Magnetization steps of spins 1/2 on a 10-site fragment of the triangular lattice

All 10 sites have spin s = 1/2. H = Σ J Sᵢ·Sⱼ over 15 bonds:
J = 1 on 1–2, 1–3, 2–3, 3–4, 3–5, 4–5, 4–6, 5–6, 5–7, 6–7, 6–8, 7–8, 8–9, 8–10, 9–10
Bound the lowest energy E(S) of each total spin. With M the total Sᶻ, which M are provably the ground state's in H − hM?

Bounds on E(S) are rounded outwards (lower ones down, upper ones up), and the largest ε is rounded up. Gaps, steps and percentages come from the printed numbers.

The polarized state has E(5) = 15×0.25 = 3.75. A magnon Σ uᵢS⁻ᵢ lowers this by ε if εuᵢ = Σⱼ J sⱼ(uᵢ − uⱼ). Here Σⱼ J sⱼ is 1 on {1,2,9,10}, 2 on {3,5,6,8} and 1.5 on {4,7}, which leads to ε(ε − 1/2)(ε − 3/2)²(ε − 5/2)²(ε⁴ − (13/2)ε³ + (55/4)ε² − (81/8)ε + 11/8) = 0. The largest ε is the top root of ε⁴ − (13/2)ε³ + (55/4)ε² − (81/8)ε + 11/8, just under 2.9427. Magnons are bosons whose hard cores and SᶻSᶻ repulsion (J > 0) only raise the energy, so E(5 − k) ≥ 3.75 − 2.9427k, and ε is the saturation field.

For S = 3, split H − 2M into solvable pieces, whose minima add up to a lower bound. S(A) sums the spins on the sites A, and a ⊗ b → c gives the sizes of two spins and of their sum. M′ is a piece's own M:
  (1/3) S₁·S₂ − (1/3)M′ is least at 1/2 ⊗ 1/2 → 0: (1/3)×(−3/4) − (1/3)×0 = −1/4; likewise S₉·S₁₀
  (1/6) S₃·S₅ − (1/6)M′ is least at 1/2 ⊗ 1/2 → 0: (1/6)×(−3/4) − (1/6)×0 = −1/8; likewise S₆·S₈
  (2/3) S₄·S₆ − (2/3)M′ is least at 1/2 ⊗ 1/2 → 0: (2/3)×(−3/4) − (2/3)×0 = −1/2; likewise S₅·S₇
  (1/3) S₃·S(1,2,4) − (2/3)M′ is least at 1/2 ⊗ 3/2 → 1: (1/3)×(−5/4) − (2/3)×1 = −13/12; likewise S₈·S(7,9,10)
  (1/6) S₅·S(3,6) is least at 1/2 ⊗ 1 → 1/2: (1/6)×(−1) = −1/6; likewise S₆·S(5,8)
  (1/3) S(1,2,3)² − M′ is least at spin 1/2: (1/3)×(3/4) − 1×(1/2) = −1/4; likewise S(8,9,10)²
  (1/3) S(3,4,5)² − (1/6)M′ is least at spin 1/2: (1/3)×(3/4) − (1/6)×(1/2) = 1/6; likewise S(6,7,8)²
  (1/6) S(4,5,6)² − (1/2)M′ is least at spin 1/2: (1/6)×(3/4) − (1/2)×(1/2) = −1/8; likewise S(5,6,7)²
Bonds in several pieces get their full J: 2/3 + 1/3 = 1 on 1–2, 1–3, 3–4, 4–5, 4–6; 2/3 + 2×1/6 = 1 on 3–5; 2×1/3 + 2×1/6 = 1 on 5–6 (and bonds equivalent by symmetry). The pieces' fields total 1 + 2/3 + 1/3 = 2 on 1, 2, 9, 10; 1 + 2/3 + 2×1/6 = 2 on 3, 8; 2×2/3 + 1/2 + 1/6 = 2 on 4, 7; 2/3 + 2×1/2 + 2×1/6 = 2 on 5, 6. Subtract the squares' s(s+1) terms, 15/4. The sum is −2×1/4 − 2×1/8 − 2×1/2 − 2×13/12 − 2×1/6 − 2×1/4 + 2×1/6 − 2×1/8 − 15/4 = −101/12, so at M = S, E(S) ≥ −101/12 + 2S.

A moment bound minimizes ⟨H⟩ requiring only ⟨O†O⟩ ≥ 0 for spin polynomials O of a given degree (at degree 3, scalars and vectors on connected sites), and that S² acts as S(S+1) in the moments used. From degree 2 it also uses two facts about a sector's lowest state: ⟨[H, Sᵢ·Sⱼ×Sₖ]⟩ = 0, and ⟨[O, [H, O]]⟩ ≥ 0 for O = Σ c Sᵢ·Sⱼ. At S = 3 the sizes are 17 (<0.1 s), 175 (0.2 s) and 361 (0.3 s) moments. Certified bounds on E(S), with the pieces retuned for each S:
S | multiplets | magnons ≥ | pieces ≥ | degree 1 ≥ | degree 2 ≥ | degree 3 ≥ | trial ≤
4 | 9 | 0.807 | 0.625 | −3.319 | 0.807 | 0.807 | 0.808
3 | 35 | −2.136 | −2.417 | −4.641 | −1.649 | −1.626 | −1.625
2 | 75 | −5.079 | −4.084 | −5.475 | −3.065 | −2.989 | −2.981
1 | 90 | −8.021 | −4.417 | −5.960 | −3.784 | −3.729 | −3.719
0 | 42 | −10.964 | −4.417 | −6.043 | −4.209 | −4.209 | −4.208

Relative to the spectrum's width, about 3.75 + 4.208 = 7.958, the worst gaps to the trial energies are 85% for magnons (at S = 0), 14% for pieces (at S = 2), 52% for degree 1 (at S = 4), 1.1% for degree 2 (at S = 2) and 0.13% for degree 3 (at S = 1).

M = S is lowest wherever its trial energy − hS is below the lower bound − hS′ of every other spin S′. That proves these steps below saturation:
  M = 0 between h = 0 and −3.729 + 4.208 = 0.479
  M = 1 between h = −3.719 + 4.209 = 0.49 and −2.989 + 3.719 = 0.73
  M = 2 between h = −2.981 + 3.729 = 0.748 and −1.626 + 2.981 = 1.355
  M = 3 between h = −1.625 + 2.989 = 1.364 and 0.807 + 1.625 = 2.432
  M = 4 between h = 0.808 + 1.626 = 2.434 and 3.75 − 0.808 = 2.942
The widest of these, at 3/5 of the full M, spans 36% of the saturation field.